A moment bootstrap for the Emery model on the CuO₃ chain

Spin-½ holes move on an infinite one-dimensional lattice with sites A, B, C and D in each cell. A is copper, and the rest oxygen. Each cell's bonds, with the far end's cell offset in brackets, are of two types:
  α (Cu–O): A–B, B–A(1)
  β (Cu–O): A–C, A–D
Coordination numbers are 4 for A, 2 for B, and 1 for C and D.

  H = −Σ_bonds t T_ij + Σ_sites [U d_i + ε n_i],

with T_ij = Σ_σ (c†_iσ c_jσ + h.c.), n_i = n_i↑ + n_i↓ and d_i = n_i↑ n_i↓. Here t = 1; U = 6, ε = 0 on A; U = 4, ε = 3 on B, C and D. There are n = 3/16 holes per site, or 3/4 per cell, and e is the ground-state energy per site. Which families of operators raise the lower bound on e most?

Bounds on e are rounded outwards (lower ones down, upper ones up). Gaps and percentages come from the rounded bounds.

For any operators O_a, the matrix ⟨O_a† O_b⟩ is positive semidefinite. The expectation values (moments) of a ground state averaged over the symmetries of H obey this. So the least energy of all symmetric moments that do, and that have the given density, is a lower bound, which a sum of squares certifies. Sites are named by position, so B1 is site B of cell 1. The equations of motion
  [c↑(A1), H] = −[c↑(B0) + c↑(B1) + c↑(C1) + c↑(D1)] + 6 n↓(A1) c↑(A1),
  [c↑(B0), H] = −[c↑(A0) + c↑(A1)] + 3 c↑(B0) + 4 n↓(B0) c↑(B0),
  [c↑(C0), H] = −c↑(A0) + 3 c↑(C0) + 4 n↓(C0) c↑(C0)
suggest which O to try.

Positive density matrices on single bonds, kept throughout, give e ≥ −0.25731. At that optimum the amplitudes g = ⟨c†_i↑ c_j↑⟩ around site A have Σg² = 2 × 0.131² + 2 × 0.065² ≈ 0.043, within Pauli's limit ⟨n↑⟩(1 − ⟨n↑⟩) = 0.285 × 0.715 ≈ 0.204. Operators are taken from windows: those of radius 0 to 2, counted in bonds, around the sites A0 B0 hold 2, 6 and 10 sites. Taking as O every c_i and c†_i in the largest window gives −0.25302. That optimum has Σg² = 2 × 0.127² + 2 × 0.067² ≈ 0.041. The site is empty, spin up, spin down or doubly occupied with probabilities 0.429, 0.2855, 0.2855 and 0, for which Cauchy–Schwarz allows 0.2855(√0.429 + √0)² ≈ 0.122. Adding b_iσ = (2n_i,−σ − 1)c_iσ gives −0.23958.

Upper bounds come from trial states. Uncorrelated sites, filled at random so as to minimize just the on-site terms, have energy 0. A Hartree–Fock state (local spins up to 0.30, a net spin of 0.09 per site) gives e ≤ −0.20783. Matrix-product states of bond dimension 16, 40 and 100 give e ≤ −0.21397, −0.21429 and −0.21434. A gap is the distance from a lower bound to −0.21434, relative to the energy 0.21434 gained over the uncorrelated sites.

Each round now tries every remaining family and keeps the best. One-site operators fill the window of radius 2, and the others that of radius 1, which has 5 bonds. Here a pair i, j is a bond; l is two bonds from i; ñ_i = n_i − 1; S is the spin. Adjoints and all spin components are included. The 3-site ρ is the density matrix of the sites A0 C0 D0, A0 B0 C0, A0 B0 A1 and B0 A1 B1. A ground state also has ⟨[H, O]⟩ = 0, which is tried for number-conserving O of low degree whose equation needs no new moments. Each entry is the rise of the rounded lower bound, in percent of the distance 0.02524 from −0.23958 to the upper bound, and 0 stands for anything under 0.05.
family | new moments at first | round 1 | round 2 | round 3 | round 4 | round 5 | round 6
{n_i, n_i², S_i, c†_i c_j} | 123 | 0.6 | 0.2 | 0.2 | 0.2 | 0.2 | 0
{c_i c_i, c_i c_j} | 40 | 0 | 0.2 | 0 | 0.1 | 0 | 0
ñ_i c_j | 84 | 12.8 | 3.4 | 1.3 | 0.6 | 0.7 | kept
S_i c_j | 92 | 34.5 | kept | kept | kept | kept | kept
c†_i c_j c_j | 83 | 0 | 1.2 | 2.2 | kept | kept | kept
S_i S_j | 14 | 0 | 0 | 0 | 0 | 0 | 0
ñ_i ñ_j | 10 | 0 | 0 | 0 | 0 | 0 | 0
S_i b_j | 92 | 33.1 | 1.9 | 0.9 | 0.9 | 0.6 | 0.4
S_i c_l | 132 | 25.5 | 18.4 | kept | kept | kept | kept
3-site ρ | 215 | 24.4 | 3.7 | 1.5 | 0.9 | kept | kept
⟨[H, O]⟩ = 0 | 0 | 1.0 | 0.4 | 0.6 | 0.6 | 0.4 | 0.5
Once S_i c_j is in, the gain from c†_i c_j c_j grows from 0% to 1.2%. Most of what S_i b_j offered in round 1 is also supplied by S_i c_j. Most of what 3-site ρ offered in round 1 is also supplied by S_i c_j.

In the ladder each row adds to those above it. The last columns are some uncertified means at one optimum. Sums and limits use their unrounded values.
added | moments | largest matrix | seconds for this solve alone | lower bound | gap | n_i on B | n_i on C and D | T_ij on α | T_ij on β | S_i·S_j on α | Σg² | its Cauchy–Schwarz limit
bonds only | 26 | 4 | <0.1 | −0.25731 | 20% | 0.119 | 0.030 | 0.522 | 0.261 | 0.000 | 0.043 | 0.122
c_i | 39 | 10 | <0.1 | −0.25302 | 18% | 0.117 | 0.031 | 0.508 | 0.267 | −0.0005 | 0.041 | 0.122
b_i | 71 | 20 | <0.1 | −0.23958 | 12% | 0.115 | 0.034 | 0.475 | 0.277 | −0.002 | 0.038 | 0.123
S_i c_j | 163 | 30 | 0.1 | −0.23088 | 7.7% | 0.103 | 0.035 | 0.438 | 0.283 | −0.002 | 0.034 | 0.128
S_i c_l | 321 | 44 | 0.3 | −0.22623 | 5.5% | 0.105 | 0.035 | 0.440 | 0.283 | −0.012 | 0.034 | 0.140
c†_i c_j c_j | 439 | 54 | 0.3 | −0.22567 | 5.3% | 0.105 | 0.035 | 0.440 | 0.283 | −0.013 | 0.034 | 0.141
3-site ρ | 567 | 54 | 0.6 | −0.22544 | 5.2% | 0.105 | 0.035 | 0.438 | 0.283 | −0.012 | 0.034 | 0.141
ñ_i c_j | 671 | 64 | 0.9 | −0.22527 | 5.1% | 0.105 | 0.035 | 0.438 | 0.283 | −0.012 | 0.034 | 0.141
⟨[H, O]⟩ = 0 | 671 | 64 | 0.9 | −0.22515 | 5.0% | 0.106 | 0.033 | 0.442 | 0.277 | −0.012 | 0.034 | 0.142
all the others at once | 977 | 74 | 2 | −0.22506 | 5.0% | 0.106 | 0.033 | 0.442 | 0.277 | −0.012 | 0.034 | 0.142

From the bound −0.22515 after round 6, leaving out S_i c_l costs 0.00403; c_i costs 0.00289; b_i costs 0.00167; S_i c_j costs 0.00096; c†_i c_j c_j costs 0.00024; ñ_i c_j costs 0.00018; 3-site ρ costs 0.00015; ⟨[H, O]⟩ = 0 costs 0.00012.

The gap 0.01072 of the best bound splits among the terms of H by the difference of their uncertified means:
term | coefficient per site | mean in the bound | in the best trial state | part of the gap
d_i on A | 1.5 | 0.00284 | 0.00256 | −0.0004
d_i on B | 1 | 0.00092 | 0.00095 | 0.00003
n_i on B | 0.75 | 0.10593 | 0.09753 | −0.0063
d_i on C and D | 2 | 0.00001 | 0.00001 | 0.0000
n_i on C and D | 1.5 | 0.03326 | 0.03464 | 0.0021
T_ij on α bonds | −0.5 | 0.44240 | 0.40481 | 0.0188
T_ij on β bonds | −0.5 | 0.27677 | 0.28368 | −0.0035

Result: −0.22506 ≤ e ≤ −0.21434, a gap of 5.0%. The best mean-field energy found, −0.20783, is too high by 0.00651 to 0.01723.